Example 1. Bounds on the energies of 7 species with the same number of valence electrons, in the valence orbitals of 6-31G

We compare the radical C₂H₃FN (SMILES FC1[CH]N1), the radical C₂H₄NS (SMILES [CH2]NC=S), the radical cation of N-methylformamide, the radical C₂H₅N₂ (SMILES CN[C]=N), the radical C₃H₆N (SMILES [CH]=CNC), the radical C₃H₆N (SMILES [CH2]C1CN1) and the radical C₂H₆NSi (SMILES C=[Si]CN), each in its own Hartree–Fock orbitals. In each case H is the Hamiltonian in those orbitals, defined by its integrals rounded to doubles, and E₀ is its lowest energy at the stated spin, or its lowest singlet energy if none is stated, in that finite basis and not the continuum. Energies are in millihartree, measured from that case's Hartree–Fock energy as printed. Hartree–Fock means the solution that our iterations reach, which need not be the lowest. Bounds are proved, rounding errors included, and other numbers are only computed. The bounds are rounded outwards, and the windows between them come from the printed numbers, as do percentages. A solve can stop short of its optimum, usually by under 0.1 millihartree, so two solves of the same program can differ slightly.

A lower bound L comes from a semidefinite program that writes H − L as a sum of squares, plus terms that vanish at this electron number and spin. The P, Q and G conditions supply the squares O†O in which O is a sum of terms a_p a_q (P), of terms a†_p a†_q (Q), or of terms a†_p a_q and a constant (G). The T2′ condition supplies (C + u)†(C + u) + (C + v)(C + v)†, whose three-body parts cancel. Here C is a sum of cubic terms a†_p a_q a_r, and u and v are sums of single annihilators. The T1 condition supplies C†C + CC† with C a sum of terms a_p a_q a_r. We take the state with S_z = S, and call cubic terms doublet or quartet as they change S_z by ½ or 3/2. The quartet part of T2′ has no u or v, so it is plain T2. The dual program minimizes the energy over one- and two-electron density matrices that give the vanishing terms a zero mean and no allowed square a negative one. No real state need have these relaxed density matrices. A square's mean is a quadratic form in its coefficients, so each condition says that this form's matrix has no negative eigenvalue. To write it, we normal-order the terms with respect to Hartree–Fock, and count distinct products of spin-orbital operators as orthonormal.

In the tables of lower bounds, each row adds its own conditions to P, Q and G. T2′ there means its doublet part. Some rows restrict the index triples pqr of C, but not u and v. Occupied means filled or half filled in Hartree–Fock. Before the bound comes the lowest eigenvalue of the added matrix at the relaxed density matrices of P, Q and G (in the last row, of T1 and the T2 quartet at those of T2′), in thousandths. A negative eigenvalue is a violation, and any above −0.05 is shown as 0.

Upper bounds come from selected-CI trial states of up to about a million determinants. For each state we try two or more choices of orbitals and starting point, suggested by a rough solve with the whole T2′ doublet, and keep the most promising. The number in brackets after each upper bound is the state's second-order perturbation correction, which estimates how far the bound is from the truth, unless the search has missed a lower state. Where a second-order correction has too many terms to sum, we estimate it from a random sample of them. After the rough solve, each solve starts near the trial state's density matrices or from an earlier solution, so a relaxed value that hardly affects the lower bound can stay too close to the trial state's. To gauge the correlation, we look at some of the strongest pair excitations, which move both electrons of a filled orbital i to an empty one a. Each couples to Hartree–Fock by K = (ia|ia) and lies Δ above it, so mixing in that one alone changes the energy by Δ/2 − √(Δ²/4 + K²).

The radical C₂H₃FN (SMILES FC1[CH]N1, with its heavy atoms numbered from the left). Its nuclei are fixed at these points, in Å:
F −0.271 0.024 1.366
C2 0.488 0.025 0.222
C3 −0.002 0.712 −0.957
N −0.043 −0.672 −0.912
H5 1.532 −0.109 0.475
H6 −0.81 1.4 −1.102
H7 −0.891 −1.225 −0.872
We keep 23 electrons in 19 localized ROHF/6-31G valence orbitals of the doublet, freeze 8 core electrons and leave out everything beyond the span of the intrinsic atomic orbitals (built on a minimal ANO-RCC basis). They are 11 filled, 1 half filled and 7 empty valence, and the Hartree–Fock energy is −231.14725 hartree.
Pair excitations: σ(C2–N) → σ*(C2–N) has K = 169 and Δ = 1838, which give −15.4; σ(F–C2) → σ*(F–C2) has K = 181 and Δ = 2295, which give −14.2.
The trial state has 0.200 electrons in the empty orbitals, and gives E₀ ≤ −194.8 (−0.38).
conditions | T2′ triples | lowest eigenvalue | E₀ ≥ | window | electrons in empty orbitals
P, Q and G alone | 0 | – | −265.7 | 70.9 | 0.285
T2′ with p empty and q and r occupied, or the reverse | 1596 | −19.8 | −239.6 | 44.8 | 0.270
T2′ with q and r occupied | 2736 | −23.8 | −229.4 | 34.6 | 0.285
T2′ with q or r occupied | 5928 | −32.4 | −202.8 | 8.0 | 0.226
T2′ in full | 6859 | −37.1 | −197.2 | 2.4 | 0.209
T2′, T1 and the T2 quartet | – | 0 | −197.2 | 2.4 | 0.209

The radical C₂H₄NS (SMILES [CH2]NC=S, with its heavy atoms numbered from the left). Its nuclei are fixed at these points, in Å:
C1 −0.014 −2.256 0
N 0.308 −0.969 0
C3 −0.511 0.093 0
S 0.098 1.633 0
H5 −1.048 −2.541 0
H6 0.76 −2.996 0
H7 1.296 −0.722 0
H8 −1.574 −0.106 0
We keep 23 electrons in 20 localized ROHF/6-31G valence orbitals of the doublet, freeze 16 core electrons and leave out everything beyond the span of the intrinsic atomic orbitals (built on a minimal ANO-RCC basis). They are 11 filled, 1 half filled and 8 empty valence, and the Hartree–Fock energy is −529.88008 hartree.
Pair excitations: σ(N–H7) → σ*(N–H7) has K = 171 and Δ = 1897, which give −15.3; σ(C3–H8) → σ*(C3–H8) has K = 158 and Δ = 1798, which give −13.8.
The trial state has 0.273 electrons in the empty orbitals, and gives E₀ ≤ −220.1 (−0.49).
conditions | T2′ triples | lowest eigenvalue | E₀ ≥ | window | electrons in empty orbitals
P, Q and G alone | 0 | – | −301.9 | 81.8 | 0.408
T2′ with p empty and q and r occupied, or the reverse | 1920 | −23.8 | −273.5 | 53.4 | 0.417
T2′ with q and r occupied | 2880 | −30.4 | −263.6 | 43.5 | 0.410
T2′ with q or r occupied | 6720 | −42.0 | −230.9 | 10.8 | 0.315
T2′ in full | 8000 | −47.4 | −223.1 | 3.0 | 0.285
T2′, T1 and the T2 quartet | – | −0.1 | −223.1 | 3.0 | 0.286

C₂H₅NO⁺, the radical cation of N-methylformamide (SMILES CNC=O, with its heavy atoms numbered from the left). Its nuclei are fixed at these points, in Å:
C1 0.029 0.445 −1.394
N −0.093 −0.633 −0.498
C3 0.055 −0.422 0.841
O −0.042 0.625 1.401
H5 1.068 0.667 −1.703
H6 −0.489 0.206 −2.33
H7 −0.334 1.358 −0.899
H8 −0.07 −1.582 −0.867
H9 0.302 −1.36 1.393
We keep 23 electrons in 21 localized ROHF/6-31G valence orbitals of the doublet, freeze 8 core electrons and leave out everything beyond the span of the intrinsic atomic orbitals (built on a minimal ANO-RCC basis). They are 11 filled, 1 half filled and 9 empty valence, and the Hartree–Fock energy is −207.52380 hartree.
Pair excitations: π(C3–O) → π*(C3–O) has K = 156 and Δ = 884, which give −26.7; σ(N–H8) → σ*(N–H8) has K = 167 and Δ = 1959, which give −14.1.
The trial state has 0.291 electrons in the empty orbitals, and gives E₀ ≤ −265.4 (−1.0).
conditions | T2′ triples | lowest eigenvalue | E₀ ≥ | window | electrons in empty orbitals
P, Q and G alone | 0 | – | −365.9 | 100.5 | 0.446
T2′ with p empty and q and r occupied, or the reverse | 2268 | −23.2 | −337.2 | 71.8 | 0.433
T2′ with q and r occupied | 3024 | −33.9 | −312.6 | 47.2 | 0.423
T2′ with q or r occupied | 7560 | −46.6 | −277.0 | 11.6 | 0.335
T2′ in full | 9261 | −52.3 | −269.7 | 4.3 | 0.310
T2′, T1 and the T2 quartet | – | −0.8 | −269.7 | 4.3 | 0.310

The radical C₂H₅N₂ (SMILES CN[C]=N, with its heavy atoms numbered from the left). Its nuclei are fixed at these points, in Å:
C1 −0.491 1.438 0
N2 0.628 0.505 0
C3 0.534 −0.81 0
N4 −0.496 −1.526 0
H5 −1.407 0.855 0
H6 −0.462 2.071 −0.89
H7 −0.462 2.071 0.89
H8 1.549 0.914 0
H9 −0.401 −2.53 0
We keep 23 electrons in 21 localized ROHF/6-31G valence orbitals of the doublet, freeze 8 core electrons and leave out everything beyond the span of the intrinsic atomic orbitals (built on a minimal ANO-RCC basis). They are 11 filled, 1 half filled and 9 empty valence, and the Hartree–Fock energy is −187.38659 hartree.
Pair excitations: π(C3–N4) → π*(C3–N4) has K = 126 and Δ = 908, which give −17.2; σ(N4–H9) → σ*(N4–H9) has K = 167 and Δ = 1836, which give −15.1.
The trial state has 0.257 electrons in the empty orbitals, and gives E₀ ≤ −248.4 (−0.72).
conditions | T2′ triples | lowest eigenvalue | E₀ ≥ | window | electrons in empty orbitals
P, Q and G alone | 0 | – | −336.0 | 87.6 | 0.368
T2′ with p empty and q and r occupied, or the reverse | 2268 | −24.6 | −302.8 | 54.4 | 0.352
T2′ with q and r occupied | 3024 | −32.6 | −291.6 | 43.2 | 0.368
T2′ with q or r occupied | 7560 | −40.7 | −258.7 | 10.3 | 0.290
T2′ in full | 9261 | −47.5 | −251.5 | 3.1 | 0.268
T2′, T1 and the T2 quartet | – | 0 | −251.5 | 3.1 | 0.268

The radical C₃H₆N (SMILES [CH]=CNC, with its heavy atoms numbered from the left). Its nuclei are fixed at these points, in Å:
C1 0.002 −0.64 −1.473
C2 −0.02 0.491 −0.828
N 0.119 0.655 0.545
C4 −0.024 −0.524 1.365
H5 −0.018 −0.969 −2.482
H6 −0.079 1.455 −1.352
H7 −0.352 1.47 0.914
H8 0.27 −0.289 2.387
H9 −1.045 −0.926 1.368
H10 0.641 −1.29 0.965
We keep 23 electrons in 22 localized ROHF/6-31G valence orbitals of the doublet, freeze 8 core electrons and leave out everything beyond the span of the intrinsic atomic orbitals (built on a minimal ANO-RCC basis). They are 11 filled, 1 half filled and 10 empty valence, and the Hartree–Fock energy is −171.36750 hartree.
Pair excitations: π(C1–C2) → π*(C1–C2) has K = 133 and Δ = 728, which give −23.5; σ(N–H7) → σ*(N–H7) has K = 172 and Δ = 1895, which give −15.5.
The trial state has 0.293 electrons in the empty orbitals, and gives E₀ ≤ −252.1 (−0.95).
conditions | T2′ triples | lowest eigenvalue | E₀ ≥ | window | electrons in empty orbitals
P, Q and G alone | 0 | – | −347.9 | 95.8 | 0.414
T2′ with p empty and q and r occupied, or the reverse | 2640 | −27.7 | −305.8 | 53.7 | 0.404
T2′ with q and r occupied | 3168 | −32.4 | −298.0 | 45.9 | 0.413
T2′ with q or r occupied | 8448 | −43.5 | −262.8 | 10.7 | 0.329
T2′ in full | 10648 | −49.0 | −255.5 | 3.4 | 0.306
T2′, T1 and the T2 quartet | – | 0 | −255.5 | 3.4 | 0.306

The radical C₃H₆N (SMILES [CH2]C1CN1, with its heavy atoms numbered from the left). Its nuclei are fixed at these points, in Å:
C1 −0.196 −0.058 1.518
C2 0.482 −0.083 0.262
C3 −0.199 −0.612 −0.979
N 0.056 0.791 −0.839
H5 0.343 −0.173 2.435
H6 −1.251 0.14 1.563
H7 1.558 −0.215 0.297
H8 −1.212 −0.988 −0.898
H9 0.418 −1.119 −1.708
H10 −0.773 1.335 −0.616
We keep 23 electrons in 22 localized ROHF/6-31G valence orbitals of the doublet, freeze 8 core electrons and leave out everything beyond the span of the intrinsic atomic orbitals (built on a minimal ANO-RCC basis). They are 11 filled, 1 half filled and 10 empty valence, and the Hartree–Fock energy is −171.35531 hartree.
Pair excitations: σ(C3–N) → σ*(C3–N) has K = 168 and Δ = 1798, which give −15.6; σ(N–H10) → σ*(N–H10) has K = 172 and Δ = 1903, which give −15.4.
The trial state has 0.262 electrons in the empty orbitals, and gives E₀ ≤ −248.4 (−1.2).
conditions | T2′ triples | lowest eigenvalue | E₀ ≥ | window | electrons in empty orbitals
P, Q and G alone | 0 | – | −346.9 | 98.5 | 0.380
T2′ with p empty and q and r occupied, or the reverse | 2640 | −27.2 | −302.3 | 53.9 | 0.357
T2′ with q and r occupied | 3168 | −31.4 | −294.4 | 46.0 | 0.375
T2′ with q or r occupied | 8448 | −41.5 | −259.5 | 11.1 | 0.297
T2′ in full | 10648 | −47.5 | −252.1 | 3.7 | 0.275
T2′, T1 and the T2 quartet | – | 0 | −252.1 | 3.7 | 0.275

The radical C₂H₆NSi (SMILES C=[Si]CN, with its heavy atoms numbered from the left). Its nuclei are fixed at these points, in Å:
C1 0.129 0.828 −1.641
Si −0.093 −0.704 −0.765
C3 0.122 −0.576 1.165
N −0.036 0.772 1.676
H5 0.228 0.819 −2.716
H6 −0.364 1.727 −1.286
H7 −0.603 −1.213 1.677
H8 1.118 −0.926 1.448
H9 −0.962 1.131 1.47
H10 0.64 1.395 1.248
We keep 23 electrons in 22 localized ROHF/6-31G valence orbitals of the doublet, freeze 16 core electrons and leave out everything beyond the span of the intrinsic atomic orbitals (built on a minimal ANO-RCC basis). They are 11 filled, 1 half filled and 10 empty valence, and the Hartree–Fock energy is −422.38551 hartree.
Pair excitations: π(C1–Si) → π*(C1–Si) has K = 106 and Δ = 450, which give −23.7; σ(N–H9) → σ*(N–H9) has K = 173 and Δ = 1871, which give −15.9.
The trial state has 0.353 electrons in the empty orbitals, and gives E₀ ≤ −246.4 (−1.1).
conditions | T2′ triples | lowest eigenvalue | E₀ ≥ | window | electrons in empty orbitals
P, Q and G alone | 0 | – | −338.5 | 92.1 | 0.504
T2′ with p empty and q and r occupied, or the reverse | 2640 | −29.5 | −304.9 | 58.5 | 0.501
T2′ with q and r occupied | 3168 | −40.9 | −291.4 | 45.0 | 0.497
T2′ with q or r occupied | 8448 | −52.0 | −257.2 | 10.8 | 0.397
T2′ in full | 10648 | −61.1 | −250.3 | 3.9 | 0.370
T2′, T1 and the T2 quartet | – | 0 | −250.3 | 3.9 | 0.371

Last, some of the windows as shares of the correlation energy, which we estimate as the trial energy plus its second-order correction. The Hartree–Fock solution that we measure it from is the one that our iterations reach, and need not be the lowest.
species | electrons | orbitals | correlation energy | P, Q and G alone | T2′ with q and r occupied | T2′ in full
the radical C₂H₃FN (SMILES FC1[CH]N1) | 23 | 19 | −195.18 | 36% | 18% | 1.2%
the radical C₂H₄NS (SMILES [CH2]NC=S) | 23 | 20 | −220.59 | 37% | 20% | 1.4%
the radical cation of N-methylformamide | 23 | 21 | −266.4 | 38% | 18% | 1.6%
the radical C₂H₅N₂ (SMILES CN[C]=N) | 23 | 21 | −249.12 | 35% | 17% | 1.2%
the radical C₃H₆N (SMILES [CH]=CNC) | 23 | 22 | −253.05 | 38% | 18% | 1.3%
the radical C₃H₆N (SMILES [CH2]C1CN1) | 23 | 22 | −249.6 | 39% | 18% | 1.5%
the radical C₂H₆NSi (SMILES C=[Si]CN) | 23 | 22 | −247.5 | 37% | 18% | 1.6%
By that estimate, most of the narrowest window is due to the lower bound in every case.

Example 2. Bounds on the energies of 5 species with the same heavy atoms, in the valence orbitals of 6-31G

The definitions and methods carry over from above, with every symbol now referring to this example.

We compare the cation CHClF⁺ (SMILES F[CH+]Cl), the radical CHClF (SMILES F[CH]Cl), the anion CHClF⁻ (SMILES F[CH-]Cl), the radical cation of chlorofluoromethane and chlorofluoromethane, each in its own Hartree–Fock orbitals. Energies are in millihartree, measured from that case's Hartree–Fock energy as printed.

For a singlet we use the doublet part of T2′, in which C has spin ½, and otherwise its terms that change S_z by ½, in the state with S_z = S.

In the tables of lower bounds, each row adds its own conditions to P, Q and G. Before the bound comes the lowest eigenvalue of the added matrix at the relaxed density matrices of P, Q and G, in thousandths.

The cation CHClF⁺ (SMILES F[CH+]Cl). Its nuclei are fixed at these points, in Å:
F −0.311 −1.485 0
C 0.475 −0.486 0
Cl −0.094 1.002 0
H 1.547 −0.757 0
We keep 18 electrons in 13 localized RHF/6-31G valence orbitals, freeze 14 core electrons and leave out everything beyond the span of the intrinsic atomic orbitals (built on a minimal ANO-RCC basis). They are 9 filled and 4 empty valence, and the Hartree–Fock energy is −596.89313 hartree.
Pair excitations: σ(F–C) → σ*(F–C) has K = 190 and Δ = 2639, which give −13.6; σ(C–H) → σ*(C–H) has K = 155 and Δ = 1798, which give −13.3.
The trial state has 0.162 electrons in the empty orbitals, and gives E₀ ≤ −119.1 (0.00).
conditions | T2′ triples | lowest eigenvalue | E₀ ≥ | window | electrons in empty orbitals
P, Q and G alone | 0 | – | −143.9 | 24.8 | 0.211
T2′ with at least two indices occupied | 1701 | −12.4 | −125.6 | 6.5 | 0.189
T2′ with q or r occupied | 1989 | −13.5 | −122.1 | 3.0 | 0.175
T2′ with at least one index occupied | 2133 | −19.5 | −120.6 | 1.5 | 0.169
T2′ in full | 2197 | −20.2 | −120.2 | 1.1 | 0.167

The radical CHClF (SMILES F[CH]Cl). Its nuclei are fixed at these points, in Å:
F 0.024 0.336 −1.521
C −0.119 −0.544 −0.519
Cl 0.011 0.103 1.031
H 0.319 −1.507 −0.728
We keep 19 electrons in 13 localized ROHF/6-31G valence orbitals of the doublet, freeze 14 core electrons and leave out everything beyond the span of the intrinsic atomic orbitals (built on a minimal ANO-RCC basis). They are 9 filled, 1 half filled and 3 empty valence, and the Hartree–Fock energy is −597.22677 hartree.
Pair excitations: σ(F–C) → σ*(F–C) has K = 182 and Δ = 2360, which give −14.0; σ(C–H) → σ*(C–H) has K = 154 and Δ = 1835, which give −12.8.
The trial state has 0.088 electrons in the empty orbitals, and gives E₀ ≤ −80.6 (0.00).
conditions | T2′ triples | lowest eigenvalue | E₀ ≥ | window | electrons in empty orbitals
P, Q and G alone | 0 | – | −96.0 | 15.4 | 0.109
T2′ with at least two indices occupied | 1900 | −11.0 | −83.3 | 2.7 | 0.097
T2′ with q or r occupied | 2080 | −12.1 | −81.8 | 1.2 | 0.092
T2′ with at least one index occupied | 2170 | −15.5 | −81.2 | 0.6 | 0.090
T2′ in full | 2197 | −15.6 | −81.0 | 0.4 | 0.089

The anion CHClF⁻ (SMILES F[CH-]Cl). Its nuclei are fixed at these points, in Å:
F 0.03 0.39 −1.536
C −0.203 −0.688 −0.61
Cl 0.011 0.111 1.068
H 0.766 −1.26 −0.683
We keep 20 electrons in 13 localized RHF/6-31G valence orbitals, freeze 14 core electrons and leave out everything beyond the span of the intrinsic atomic orbitals (built on a minimal ANO-RCC basis). They are 10 filled and 3 empty valence, and the Hartree–Fock energy is −597.23412 hartree.
Pair excitations: σ(C–H) → σ*(C–H) has K = 160 and Δ = 1640, which give −15.5; σ(F–C) → σ*(F–C) has K = 162 and Δ = 2120, which give −12.3.
The trial state has 0.102 electrons in the empty orbitals, and gives E₀ ≤ −71.2 (0.00).
conditions | T2′ triples | lowest eigenvalue | E₀ ≥ | window | electrons in empty orbitals
P, Q and G alone | 0 | – | −81.6 | 10.4 | 0.127
T2′ with at least two indices occupied | 1900 | −8.0 | −73.8 | 2.6 | 0.113
T2′ with q or r occupied | 2080 | −8.7 | −72.3 | 1.1 | 0.106
T2′ with at least one index occupied | 2170 | −11.6 | −71.6 | 0.4 | 0.103
T2′ in full | 2197 | −12.8 | −71.5 | 0.3 | 0.103

CH₂ClF⁺, the radical cation of chlorofluoromethane (SMILES FCCl). Its nuclei are fixed at these points, in Å:
F −0.412 −1.481 0
C 0.532 −0.558 0
Cl −0.11 1.065 0
H4 1.193 −0.715 −0.891
H5 1.193 −0.715 0.891
We keep 19 electrons in 14 localized ROHF/6-31G valence orbitals of the doublet, freeze 14 core electrons and leave out everything beyond the span of the intrinsic atomic orbitals (built on a minimal ANO-RCC basis). They are 9 filled, 1 half filled and 4 empty valence, and the Hartree–Fock energy is −597.44596 hartree.
Pair excitations: σ(F–C) → σ*(F–C) has K = 192 and Δ = 2340, which give −15.6; σ(C–H4) → σ*(C–H4) has K = 152 and Δ = 1706, which give −13.4.
The trial state has 0.125 electrons in the empty orbitals, and gives E₀ ≤ −104.1 (0.00).
conditions | T2′ triples | lowest eigenvalue | E₀ ≥ | window | electrons in empty orbitals
P, Q and G alone | 0 | – | −135.7 | 31.6 | 0.168
T2′ with at least two indices occupied | 2200 | −20.5 | −110.6 | 6.5 | 0.148
T2′ with q or r occupied | 2520 | −22.2 | −106.8 | 2.7 | 0.134
T2′ with at least one index occupied | 2680 | −26.1 | −105.5 | 1.4 | 0.131
T2′ in full | 2744 | −26.6 | −105.2 | 1.1 | 0.128

Chlorofluoromethane (CH₂ClF, SMILES FCCl). Its nuclei are fixed at these points, in Å:
F −0.423 1.484 0
C 0.57 0.57 0
Cl −0.114 −1.07 0
H4 1.161 0.706 −0.91
H5 1.161 0.706 0.91
We keep 20 electrons in 14 localized RHF/6-31G valence orbitals, freeze 14 core electrons and leave out everything beyond the span of the intrinsic atomic orbitals (built on a minimal ANO-RCC basis). They are 10 filled and 4 empty valence, and the Hartree–Fock energy is −597.86517 hartree.
Pair excitations: σ(F–C) → σ*(F–C) has K = 185 and Δ = 2277, which give −14.9; σ(C–H4) → σ*(C–H4) has K = 159 and Δ = 1732, which give −14.5.
The trial state has 0.116 electrons in the empty orbitals, and gives E₀ ≤ −96.5 (−0.01).
conditions | T2′ triples | lowest eigenvalue | E₀ ≥ | window | electrons in empty orbitals
P, Q and G alone | 0 | – | −117.8 | 21.3 | 0.145
T2′ with at least two indices occupied | 2200 | −14.5 | −100.6 | 4.1 | 0.130
T2′ with q or r occupied | 2520 | −14.7 | −98.0 | 1.5 | 0.122
T2′ with at least one index occupied | 2680 | −20.7 | −97.3 | 0.8 | 0.119
T2′ in full | 2744 | −20.8 | −97.0 | 0.5 | 0.118

Last, some of the windows as shares of the correlation energy, which we estimate as the trial energy plus its second-order correction. The Hartree–Fock solution that we measure it from is the one that our iterations reach, and need not be the lowest.
species | electrons | orbitals | correlation energy | P, Q and G alone | T2′ with q or r occupied | T2′ in full
the cation CHClF⁺ (SMILES F[CH+]Cl) | 18 | 13 | −119.10 | 21% | 2.5% | 0.9%
the radical CHClF (SMILES F[CH]Cl) | 19 | 13 | −80.60 | 19% | 1.5% | 0.5%
the anion CHClF⁻ (SMILES F[CH-]Cl) | 20 | 13 | −71.20 | 15% | 1.5% | 0.4%
the radical cation of chlorofluoromethane | 19 | 14 | −104.10 | 30% | 2.6% | 1.1%
chlorofluoromethane | 20 | 14 | −96.51 | 22% | 1.6% | 0.5%
By that estimate, most of the narrowest window is due to the lower bound in every case.